Ground-state conditions that use the Hamiltonian: 5 electrons in 6 orbitals of the radical [BeH][Ga][SiH3] with its Ga–Si bond stretched to 3.95 Å

The radical BeGaH₄Si (SMILES [BeH][Ga][SiH3]), with its Ga–Si bond stretched from 2.52 to 3.95 Å. Bond lengths in Å: Be–Ga 2.31. We keep 5 electrons in 6 localized ROHF/def2-SVP orbitals of the doublet, and freeze the other 48. Filled in the mean field: 1 = σ(Be–Ga), 2 = s(Ga). Half filled: 3 = sp(Si). Empty: 4 = p(Ga), 5 = p′(Ga), 6 = σ*(Be–Ga).

H = Σ h_pq E_pq + ½ Σ (pq|rs)(E_pq E_rs − δ_qr E_ps), where E_pq = a_p†a_q + b_p†b_q, and a and b annihilate up and down electrons. Our bounds are for this finite model, defined by these rounded integrals, with h_pq = h_qp, (pq|rs) = (qp|rs) = (rs|pq) and all others zero. Repulsion integrals under 6 were replaced by their mean field. All energies are in millihartree.
h11 = −1397, h22 = −1405, h33 = −965, h44 = −1163, h55 = −1161, h66 = −958, h12 = −141, h13 = 3, h15 = 6, h16 = 81, h23 = 29, h25 = 32, h26 = 58, h35 = 58, h36 = −31, h46 = −9, h56 = −3
(11|11) = 409, (11|22) = 243, (11|33) = 133, (11|44) = 263, (11|55) = 263, (11|66) = 347, (22|22) = 362, (22|33) = 185, (22|44) = 313, (22|55) = 312, (22|66) = 271, (33|33) = 392, (33|44) = 158, (33|55) = 175, (33|66) = 146, (44|44) = 325, (44|55) = 286, (44|66) = 267, (55|55) = 323, (55|66) = 266, (66|66) = 329
(12|12) = 13, (14|14) = 16, (15|15) = 16, (16|16) = 69, (23|23) = 16, (24|24) = 61, (25|25) = 60, (26|26) = 36, (35|35) = 11, (45|45) = 19, (46|46) = 15, (56|56) = 15
(11|12) = 26, (11|13) = 22, (11|16) = 23, (11|23) = −20, (11|26) = −52, (11|35) = −16, (11|36) = 20, (22|12) = 11, (22|16) = −52, (22|23) = −30, (22|25) = −8, (22|26) = 18, (22|35) = −19, (22|56) = −6, (33|12) = −6, (33|13) = −25, (33|15) = −6, (33|16) = −16, (33|23) = 42, (33|25) = −19, (33|26) = 13, (33|34) = −7, (33|35) = 36, (33|36) = −17, (33|56) = −6, (44|12) = 24, (44|16) = −44, (44|23) = −27, (44|25) = −6, (44|26) = −12, (44|35) = −18, (55|12) = 24, (55|16) = −44, (55|23) = −22, (55|25) = −8, (55|26) = −13, (55|35) = −20, (66|12) = 18, (66|13) = 15, (66|16) = 8, (66|23) = −22, (66|26) = −29, (66|35) = −15, (66|36) = 14
(12|16) = −15, (12|26) = −16, (13|16) = 9, (14|24) = 18, (14|46) = −14, (15|25) = 18, (15|56) = −14, (16|26) = −6, (16|36) = 7, (23|25) = −11, (23|35) = 10, (24|34) = −10, (24|46) = −12, (25|35) = −8, (25|56) = −13, (26|36) = −7

We want to raise a lower bound on the energy E of the lowest doublet by using that it is an eigenstate, and not just any state. The variational 2-RDM (two-electron reduced density matrix) lower bound, or bootstrap, is a semidefinite program. Its unknowns are the one- and two-body moments (expectation values), and it minimizes ⟨H⟩ under conditions that the true state meets. The moments that it finds, the minimizer, need not be those of any state. They can be taken real, and averaged over spin rotations. For an open shell, averaging over rotations makes the program smaller but the bound weaker. They obey the sum rules ⟨N⟩ = 5, ⟨E_pq N⟩ = 5⟨E_pq⟩ and ⟨S²⟩ = ¾. The usual conditions are ⟨O†O⟩ ≥ 0 for every O that removes two electrons (the P condition), adds two (Q) or moves one (G), and each splits into a singlet and a triplet block by the spin of O. We first tried the removal and attachment conditions below on top of P, Q and G, with thresholds just under the exact ones, but together they closed under 1% of the gap. So, to give them more to do, we start with P alone. At each step we try further conditions, going on to larger ones, up to a limit, if none gains much. We shortlist them by their results, and from that list keep the cheapest that gains at least nine tenths as much as the best.

For orbital 1, say, α1 = a1†a1, β1 = b1†b1, α1′ = 1 − α1, n1 = E11, m1 = 2 − n1, q1 = n1 − 1, S1 is its spin, and z1, s1 and d1 project on zero, single and double occupation. A configuration lists the number of electrons in each orbital. The upper bound comes from a trial state, here the lowest doublet eigenvector, at −4256.402. Its main configurations, with their weights rounded down, are 221000 94.9%, 201200 1.2%, 201020 1.1%, 211010 0.94%, 021002 0.62%, 121010 0.23%. Numbers are computed in floating point unless they are called proved. Proved bounds are rounded outwards. Unproved energies and gains can be off by 1 in their last digit, as we round them so that they add up. Working uses the printed numbers, an expectation value given without working uses the unrounded moments, and a 0 may be a small number rounded.

If O takes the state into sectors whose energies are all at least E + Δ, then ⟨O†[H, O]⟩ ≥ Δ⟨O†O⟩. With O a combination of single annihilators (removal) or creators (attachment), this is a matrix condition on the two-body moments, as in the extended Koopmans theorem.

We need proved thresholds Δ. The trial state proves E ≤ −4256.402, and P, Q and G prove these bounds on the neighbouring sectors, all rounded outwards.
Removing an electron gives a singlet, at least −4017.219, or a triplet, at least −3989.662. So removal energies are at least −4017.219 − (−4256.402) ≥ 239.
Adding an electron gives a singlet, at least −4247.757, or a triplet, at least −4215.930. So attachment energies are at least −4247.757 − (−4256.402) ≥ 8.

Step 1. P alone gives −4944.853, which leaves a gap of 688.451. We show a few of the moments, rounded, in units of 10⁻³. We mostly pick ones that differ a lot from the trial state's, or that a test below depends on.
moment | meaning | trial state | minimizer
q3 | excess electrons in sp(Si) | 0 | 725
z1 | σ(Be–Ga) empty | 8 | −818
m1q3 | holes in σ(Be–Ga) times excess electrons in sp(Si) | 1 | −1388
S1·S2 | spin correlation of σ(Be–Ga) and s(Ga) | −1 | −712
E21 | an electron from σ(Be–Ga) to s(Ga) | 4 | 954
E32 | an electron from s(Ga) to sp(Si) | 33 | 987
E21m1 | an electron from σ(Be–Ga) to s(Ga), times holes in σ(Be–Ga) | 2 | 1211
Against the trial state, the minimizer changes the terms of H that move no electrons by −184.83. Among the others, it saves most on moving an electron from σ(Be–Ga) to s(Ga) (−297.24), then an electron from s(Ga) to sp(Si) (−123.06).

The largest Δ at which each condition holds in the trial state is 274 for removal and 38 for attachment, and in the minimizer 431 and −120. That leaves out the eigenvectors of the right-hand side's matrix with eigenvalues under 0.0001.

At each step we search separately for broken removal and attachment inequalities, and reserve up to two numbered tests for them in this step, and up to one in each later step, even if other kinds of test promise more. To find the other numbered tests, we scan thousands of simple inequalities at the minimizer, and pick a few that it breaks, favouring short ones with a large estimated gain.

(1) This tests the energy of adding an electron to σ(Be–Ga), s(Ga) and sp(Si), with O = −a1† + 2 a2† − a3†. We write out the commutator's largest terms, with the moments as plain numbers, and add the others last.
⟨O†[H, O]⟩ = ⟨−619 E21m1 − 455 E32m1 + 293 E21q3 − 553.5 E32 − 759.5 m2 − 488.5 E21 + 442.5 m2q3 + …⟩ = −619(1.2107) − 455(−1.4368) + 293(2.1269) − 553.5(0.9875) − 759.5(0.6635) − 488.5(0.9539) + 442.5(0.7521) + (−49.24) ≈ −705.42
⟨O†O⟩ = ⟨½ + ½ m1 + 2 m2 − ½ q3 + 2 E21 − E31 + 2 E32⟩ = 5.6474
With Δ = 8, ⟨O†[H, O]⟩ − Δ⟨O†O⟩ = −705.42 − 8(5.6474) ≈ −750.6, which is impossible. The trial state gives 71.77.

(2) X = m1 + q3 takes integer values, so X² ≥ X.
⟨X⟩ = ⟨m1 + q3⟩ = 157 + 725 = 882
⟨X²⟩ = ⟨1 + m1 + 2 z1 − s3 + 2 m1q3⟩ = 1000 + 157 + 2(−818) − 1710 + 2(−1388) = −4965
⟨½X(X − 1)⟩ = ½(−4965) − ½(882) = −2923.5, which is impossible. The trial state gives 10.8.

Erdahl's T1 condition is ⟨O†O + OO†⟩ ≥ 0 for any sum O of products of three annihilators. The three-body terms cancel. T2 is like T1, but for products of a creator followed by two annihilators. Braces limit O to some orbitals. Three sets in braces give the orbitals for each of O's three factors.
A condition's cost is its number of Lagrange multipliers: one for an equation or inequality, and r(r + 1)/2 for each spin block with r rows, which makes 2034 for P, Q and G. Its least eigenvalue is that of its matrix at the current minimizer, in the moments' units, with a row for each distinct product of operators. Its gain is the rise in the bound when we add it and solve again.
To search for good orbitals for a type of condition, we estimate the gains of many choices, solve with up to three of the most promising, and list the best. Other candidates may just take the orbitals of a numbered test. In all we solve with 14 conditions, and list 10.
condition | cost | least eigenvalue | gain
(1) alone | 1 | – | 26.752
removal energies ≥ 239 | 21 | – | 0.000
attachment energies ≥ 8 | 21 | – | 35.867
(2) for every choice of orbitals | 30 | – | 140.060
T2 on {1,3} | 39 | −1479 | 95.021
T1 on {6}{1,2,5}{1,2,5} | 51 | −1223 | 339.414
triplet Q | 120 | −459 | 247.739
singlet Q | 231 | −1437 | 556.573
singlet G | 666 | −3465 | 614.998
triplet G | 666 | −1833 | 498.357
We keep singlet Q, and the gap falls to 131.878.

Step 2.
moment | meaning | trial state | minimizer
d4 | p(Ga) doubly occupied | 14 | 104
n5 | electrons in p′(Ga) | 39 | 414
S1·S2 | spin correlation of σ(Be–Ga) and s(Ga) | −1 | −200
E21 | an electron from σ(Be–Ga) to s(Ga) | 4 | 305
E52q3 | an electron from s(Ga) to p′(Ga), times excess electrons in sp(Si) | 1 | 876

(3) This tests the amplitude for moving an electron from s(Ga) to p′(Ga) with the T1 operators u = a2a3b3, v = a3b3a5 and w = a3b3a6, writing (u,v) for ⟨u†v + vu†⟩.
(u,u) = ⟨α2α3β3 + α2′α3′β3′⟩ = ⟨α2′ − α2′α3 − α2′β3 + α3β3⟩ = 171 − 152 − 116 + 32 = −65, which is already impossible
(v,v) = ⟨α3β3α5 + α3′β3′α5′⟩ = ⟨1 − α3 − β3 − α5 + α3β3 + α3α5 + β3α5⟩ = 1000 − 504 − 504 − 207 + 32 + 190 + 116 = 123
(w,w) = ⟨α3β3α6 + α3′β3′α6′⟩ = ⟨1 − α3 − β3 − α6 + α3β3 + α3α6 + β3α6⟩ = 1000 − 504 − 504 − 112 + 32 + 91 + 66 = 69
(u,v) = ⟨−a5†a2 + a5†a2α3 + a5†a2β3⟩ = −(−18) + 259 + 161 = 438
(u,w) = ⟨−a6†a2 + a6†a2α3 + a6†a2β3⟩ = −(−42) + (−179) + (−154) = −291
(v,w) = ⟨−a6†a5 + a6†a5α3 + a6†a5β3⟩ = −(−128) + (−131) + (−78) = −81
For O = 2u − v + w, (O,O) = 4(−65) + 123 + 69 − 4(438) + 4(−291) − 2(−81) = −2822, which is impossible. The trial state gives 8.

(4) The spin of p′(Ga) can couple to p(Ga) only while that holds one electron, and S4·S5 is −¾ in a singlet and ¼ in a triplet. So S4·S5 ≥ −¾ s4.
⟨¾ s4 + S4·S5⟩ = ¾(−149) + 0 ≈ −112, which is impossible. The trial state gives 0.

We can ask that a few orbitals have a positive reduced density matrix, with only the electron numbers and spins that the other orbitals can complete. Its higher moments are new unknowns, shared with any other condition on those orbitals. The stability condition is ⟨[O†, [H, O]]⟩ ≥ 0 for every combination O of the E_pq, which keeps N and S and so can't lower the energy. A density matrix has a row for each allowed state. Higher moments are chosen to make the least eigenvalue as large as possible, even where kept conditions share them.
We solve with 16 conditions, and list 12.
condition | cost | least eigenvalue | gain
(4) alone | 1 | – | 2.295
T1 on {3}{3}{2,5,6} | 6 | −482 | 51.824
density matrix of {4,5} | 15 | −19 | 2.531
attachment energies ≥ 8 | 21 | – | 0.000
removal energies ≥ 239 | 21 | – | 0.000
T2 on {1,2} | 39 | −182 | 9.142
T1 on {3}{2,3,5}{2,3,6} | 61 | −516 | 65.425
triplet Q | 120 | −331 | 68.069
T1 on {2,3,5,6} | 220 | −520 | 66.526
singlet G | 666 | −982 | 108.994
triplet G | 666 | −318 | 86.668
stability condition | 666 | – | 0.000
The last addition has cut the gain of attachment energies ≥ 8 from 35.867 to 0.000. We keep singlet G, and the gap falls to 22.884.

Step 3.
moment | meaning | trial state | minimizer
d6 | σ*(Be–Ga) doubly occupied | 9 | 22
m1 | holes in σ(Be–Ga) | 20 | 128
n4 | electrons in p(Ga) | 29 | 137
z2 | s(Ga) empty | 26 | 100
E21 | an electron from σ(Be–Ga) to s(Ga) | 4 | 160

(5) X = β1′ + β2′ − α2′ takes integer values, so X(X − 1) ≥ 0.
⟨½X(X − 1)⟩ = ⟨α2′ − β1′α2′ + β1′β2′ − α2′β2′⟩ = 72 − 16 + (−6) − 100 = −50, which is impossible. The trial state gives 5.8.

(6) W = 3 S4·S6 + 2 S2·S6 vanishes unless σ*(Be–Ga) has an unpaired electron. If only orbital 4 has one too, W ≥ −9/4, and if only 2 has, W ≥ −3/2. If both have, W is 5/4 in the quartet and −5/4 ± ½√7 in the doublets. So, rounding down, W ≥ −(21/8) s6.
⟨(21/8) s6 + 3 S4·S6 + 2 S2·S6⟩ = (21/8)(−13) + 3(−5) + 2(−19) ≈ −87, which is impossible. The trial state gives 1.7.

We solve with 12 conditions, and list 10.
condition | cost | least eigenvalue | gain
(5) alone | 1 | – | 1.558
(6) alone | 1 | – | 1.722
T1 on {4}{5}{1,2} | 13 | −85 | 9.944
density matrix of {1,2} | 15 | −38 | 14.814
removal energies ≥ 239 | 21 | – | 0.000
attachment energies ≥ 8 | 21 | – | 0.000
T2 on {1,2} | 39 | −151 | 13.847
density matrix of {2,4,6} | 104 | −3.5 | 4.597
triplet Q | 120 | −49 | 7.712
triplet G | 666 | −151 | 17.157
The last addition has raised the gain of T2 on {1,2} from 9.142 to 13.847. We keep triplet G, and the gap falls to 5.727.

Step 4. The unit is now 10⁻⁴.
moment | meaning | trial state | minimizer
S2·S3 | spin correlation of s(Ga) and sp(Si) | −48 | −352
S3·S4 | spin correlation of sp(Si) and p(Ga) | 0 | 70
S3·S5 | spin correlation of sp(Si) and p′(Ga) | −58 | −327
S4·S5 | spin correlation of p(Ga) and p′(Ga) | 0 | 64
E21 | an electron from σ(Be–Ga) to s(Ga) | 38 | 258
Against the trial state, the minimizer changes the terms of H that move no electrons by +19.71. Among the others, it saves most on moving an electron from σ(Be–Ga) to s(Ga) (−4.38), then an electron from s(Ga) to sp(Si) (−3.34), then an electron from sp(Si) to p′(Ga) (−2.88).

(7) While p(Ga) holds one electron, the other orbitals have spin 0 or 1, to make ½ in all. Then S4·S = ½(S² + S4² − (S − S4)²) is ¾ or −¼. So S4·S ≤ ¾ s4.
⟨S4·S⟩ = ⟨¾ s4 + S1·S4 + S2·S4 + S3·S4 + S4·S5 + S4·S6⟩ = ¾(106) + 63 + 31 + 70 + 64 + 6 = 313.5
⟨¾ s4 − S4·S⟩ = ¾(106) − 313.5 = −234, which is impossible. The trial state gives 0.2.

Doublet or quartet limits O to that spin.
We solve with 18 conditions, and list 11.
condition | cost | least eigenvalue | gain
(7) alone | 1 | – | 0.373
(7) for every choice of orbitals | 6 | – | 0.514
removal energies ≥ 239 | 21 | – | 0.000
attachment energies ≥ 8 | 21 | – | 0.000
T2 on {2,3} | 39 | −104 | 0.156
T1 on {4}{1,2}{3,5} | 46 | −106 | 0.778
triplet Q | 120 | 3.8 | 0.000
T1 on {1,2,3,6} | 220 | −47 | 0.784
density matrices of {1,2,6}, {2,3,5} and {3,4,5} | 312 | −10 | 3.195
T2 on {1,2,6} | 423 | −60 | 1.165
quartet T2 on {2,5,6}†{1,3,5,6}{2,3,5,6} | 465 | −184 | 1.478
We keep the density matrices of {1,2,6}, {2,3,5} and {3,4,5}, and the gap falls to 2.532.

Step 5.
moment | meaning | trial state | minimizer
m1 | holes in σ(Be–Ga) | 198 | 399
m1n5 | holes in σ(Be–Ga) times electrons in p′(Ga) | 52 | 250
S1·S3 | spin correlation of σ(Be–Ga) and sp(Si) | −14 | −155
E21 | an electron from σ(Be–Ga) to s(Ga) | 38 | 161
E52 | an electron from s(Ga) to p′(Ga) | 7 | 75

(8) This tests the amplitude for moving an electron from σ(Be–Ga) to s(Ga) with the T1 operators u = a1a4b5, v = a1b4a5, w = a2a4b5 and x = a2b4a5.
(u,u) = ⟨α1α4β5 + α1′α4′β5′⟩ = ⟨α1′ − α1′α4 − α1′β5 + α4β5⟩ = 199 − 40 − 75 + 19 = 103
(v,v) = ⟨α1β4α5 + α1′β4′α5′⟩ = ⟨α1′ − α1′β4 − α1′α5 + β4α5⟩ = 199 − 70 − 50 + 19 = 98
(w,w) = ⟨α2α4β5 + α2′α4′β5′⟩ = ⟨α2′ − α2′α4 − α2′β5 + α4β5⟩ = 410 − 159 − 214 + 19 = 56
(x,x) = ⟨α2β4α5 + α2′β4′α5′⟩ = ⟨α2′ − α2′β4 − α2′α5 + β4α5⟩ = 410 − 167 − 183 + 19 = 79
(u,v) = ⟨−a4†b5†b4a5⟩ = 14
(u,w) = ⟨−a2†a1 + a2†a1α4 + a2†a1β5⟩ = −80 + (−19) + 9 = −90
(u,x) = 0
(v,w) = 0
(v,x) = ⟨−a2†a1 + a2†a1β4 + a2†a1α5⟩ = −80 + (−9) + (−2) = −91
(w,x) = ⟨−a4†b5†b4a5⟩ = 14
For O = u − v + w − x, (O,O) = 103 + 98 + 56 + 79 − 2(14) + 2(−90) − 2(0) − 2(0) + 2(−91) − 2(14) = −82, which is impossible. The trial state gives 100.

T2′ extends T2 by letting each of its two squares add its own single annihilators, on any of the same orbitals, to O.
We solve with 18 conditions, and list 11.
condition | cost | least eigenvalue | gain
T1 on {4}{5}{1,2} | 13 | −30 | 0.173
removal energies ≥ 239 | 21 | – | 0.000
attachment energies ≥ 8 | 21 | – | 0.000
triplet Q | 120 | 14 | 0.000
T1 on {4}{1,2,5}{1,5,6} | 126 | −35 | 0.253
T1 on {1,2,4,5} | 220 | −32 | 0.192
T2 on {1,2,3} | 423 | −42 | 0.136
quartet T2 on {2,5,6}†{1,3,5,6}{2,3,5,6} | 465 | −38 | 0.113
T2′ on {1,2,5,6}†{3}{1,3,5,6} | 819 | −61 | 0.337
density matrix of {1,2,3,6} | 846 | −1.7 | 1.436
T1 on {1,2,3,5,6} | 875 | −39 | 0.511
We keep the density matrix of {1,2,3,6}, and the gap falls to 1.096.

How much does the threshold matter? The least attachment energy, from the sectors' lowest eigenvalues, is 13.8. We impose the attachment condition with several thresholds, valid or not.
Δ | bound at the start | with our other additions
−92 | −4941.122 | −4257.498
8 | −4908.986 | −4257.498
43 | −4891.437 | −4257.053
58 | −4884.667 | −4247.734
138 | −4804.197 | over 100 above the trial state
From Δ = 58 on, a result lies above the trial state's −4256.402. So a threshold that is only guessed can give a false bound.

Our five additions cost 2721. Leaving out each addition in turn would lose 3.315, 1.563, 0.565, 0.941 and 1.436. For comparison, P, Q and G leave 5.727 alone, or 0.136 with all of T2′.

For the member of the multiplet with Sz = S, which S₊ annihilates, instead of the average over rotations, P, Q and G alone would cost 5772 and leave an energy gap of 2.702.

For the conditions that we kept, the Lagrange multipliers write H as a constant plus terms with nonnegative expectation values (a sum-of-squares certificate, too long to print). Rounding them and the trial state, checking in exact arithmetic and rounding the result outwards proves −4257.499 ≤ E ≤ −4256.402.
Evaluating the certificate in the trial state shows where the remaining gap is, rounded so as to add up: 0.171 in P, 0.285 in singlet Q, 0.110 in singlet G, 0.179 in triplet G, 0.231 in the density matrices of {1,2,6}, {2,3,5} and {3,4,5} and 0.120 in the density matrix of {1,2,3,6}.